A one-dimensional cluster A₃B₂ with contact forces

The real line holds three bosons A of mass 5 and two bosons B of mass 3. H = Σpᵢ²/2mᵢ + Σgᵢⱼδ(xᵢ − xⱼ) over ten pairs (ħ = 1), where g(AA) = −2, g(AB) = −1 and g(BB) = −4. Is A₃B₂ stable, and where is the bottom E of its spectrum?

Decimal bounds, including those on the margin of stability, are rounded outwards (lower ones down, upper ones up). Percentages come from the printed bounds.

A pair of reduced mass μ has the cusp exp(−κ|x|), with κ = −μg: κ(AA) = 2 × 5/2 = 5, κ(AB) = 1 × 15/8 = 15/8 and κ(BB) = 4 × 3/2 = 6. So A₂ is bound at −½ × 5 × 2 = −5, AB is bound at −½ × 15/8 × 1 = −15/16 and B₂ is bound at −½ × 6 × 4 = −12.

Hall–Post: the internal kinetic energy is the sum of the pairs' relative ones with weights (mᵢ + mⱼ)/21, and each weight divides that pair's energy. That gives E ≥ −3 × 5/(10/21) − 6 × (15/16)/(8/21) − 12/(2/7) = −5649/64 ≥ −88.2657.

Barta: E is at least the least Hψ/ψ of any positive ψ. The product ψ of the ten cusps cancels every δ, and decays in each gap at the rate a = Σκ of the pairs spanning it. With vᵢ = −∂ᵢ ln ψ/mᵢ, the six orderings up to reflection have
ordering | a | v | Hψ/ψ = −Σ½mv² | probability
AAABB | 55/4, 35/2, 45/4, 93/8 | −11/4, −3/4, 5/4, −1/8, 31/8 | −605/32 − 45/32 − 125/32 − 3/128 − 2883/128 = −2993/64 | 0.3561
AABAB | 55/4, 35/2, 173/8, 93/8 | −11/4, −3/4, −11/8, 2, 31/8 | −605/32 − 45/32 − 363/128 − 10 − 2883/128 = −3563/64 | 0.1853
AABBA | 55/4, 35/2, 173/8, 55/4 | −11/4, −3/4, −11/8, 21/8, 11/4 | −605/32 − 45/32 − 363/128 − 1323/128 − 605/32 = −3353/64 | 0.1566
ABAAB | 55/4, 173/8, 173/8, 93/8 | −11/4, −21/8, 0, 2, 31/8 | −605/32 − 1323/128 − 10 − 2883/128 = −3953/64 | 0.1499
ABABA | 55/4, 173/8, 173/8, 55/4 | −11/4, −21/8, 0, 21/8, 11/4 | −605/32 − 1323/128 − 1323/128 − 605/32 = −3743/64 | 0.0634
BAAAB | 93/8, 173/8, 173/8, 93/8 | −31/8, −2, 0, 2, 31/8 | −2883/128 − 10 − 10 − 2883/128 = −4163/64 | 0.0887
The least value, in BAAAB, proves E ≥ −4163/64 ≥ −65.0469. The probabilities go as 1/Πa, halved for ABABA and BAAAB with no separate mirror image, and averaging with their unrounded values gives E ≤ −53.9092.

The v need not be a gradient. Squaring ∂ᵢ + mᵢvᵢ proves E ≥ −max Σ½mv² whenever the separation speeds of two neighbours, before and after their exchange, add up to at least −2g: 4 for AA, 2 for AB and 8 for BB. The optimum rounds to this, with v reversed and negated in mirror images.
ordering | v | Σ½mv²
AAABB | −2.93, −0.93, 1.07, 0.31, 4.31 | 54.49505
AABAB | −2.84, −0.84, −0.88, 1.88, 3.86 | 54.275
AABBA | −2.83, −0.83, −1.26, 2.74, 2.76 | 54.4313
ABAAB | −2.74, −2.13, −0.09, 1.91, 3.63 | 54.4802
ABABA | −2.71, −2.43, 0, 2.43, 2.71 | 54.4352
BAAAB | −3.39, −2, 0, 2, 3.39 | 54.4763
In AAABB, for instance, AA has 2 × 2 = 4, AB has −0.76 + 2.76 = 2 with AABAB and BB has 2 × 4 = 8. Hence E ≥ −54.49505.

For an upper bound, let the rate in a gap depend freely on the two groups that it separates: a = 14 for A–A₂B₂, 11.7 for B–A₃B, 18.3 for A₂–AB₂, 21.4 for AB–A₂B and 12.7 for B₂–A₃.
ordering | probability, rounded to sum to 1 | v | Σ½mv² | contacts Σga
AAABB | 0.3213 | −2.8, −0.86, 1.12, 1/3, 3.9 | 47.57 | −28 − 36.6 − 12.7 − 46.8 = −124.1
AABAB | 0.1907 | −2.8, −0.86, −31/30, 1.94, 3.9 | 55.27 | −28 − 18.3 − 21.4 − 11.7 = −79.4
AABBA | 0.1593 | −2.8, −0.86, −31/30, 37/15, 2.8 | 51.78 | −28 − 18.3 − 85.6 − 14 = −145.9
ABAAB | 0.1630 | −2.8, −37/15, 0, 1.94, 3.9 | 60.95 | −14 − 21.4 − 42.8 − 11.7 = −89.9
ABABA | 0.0681 | −2.8, −37/15, 0, 37/15, 2.8 | 57.45 | −14 − 21.4 − 21.4 − 14 = −70.8
BAAAB | 0.0976 | −3.9, −1.94, 0, 1.94, 3.9 | 64.45 | −11.7 − 42.8 − 42.8 − 11.7 = −109
The unrounded entries give E ≤ −54.1608, and sums of 3, 8 and 24 such functions, with identical particles told apart and then symmetrized, give −54.2189, −54.2920 and −54.3080 (6.9 s).

Against E ≤ −54.3080, relative gaps are 63% for Hall–Post, 20% for Barta and 0.23% for the unrounded v, whose bound is −54.4339 (20 ms). Uncertified, the optimum's multipliers (and the trial state) give probability 0.288 (0.303) to AAABB, 0.190 (0.188) to AABAB and 0.174 (0.168) to ABAAB, the trial state's three likeliest orderings, while ⟨δ⟩ is 7.68 (7.66) for AA, 5.64 (5.64) for AB and 7.25 (7.21) for BB.

The same bound on the fragments gives thresholds of −32 for B₂ + A₃, at least −28.5172 for A + A₂B₂, at least −27.2695 for B + A₃B, at least −20.9232 for A₂ + AB₂ and at least −9.2990 for AB + A₂B. So A₃B₂ is stable, by at least 22.3080 and at most 22.4339, against B₂ + A₃.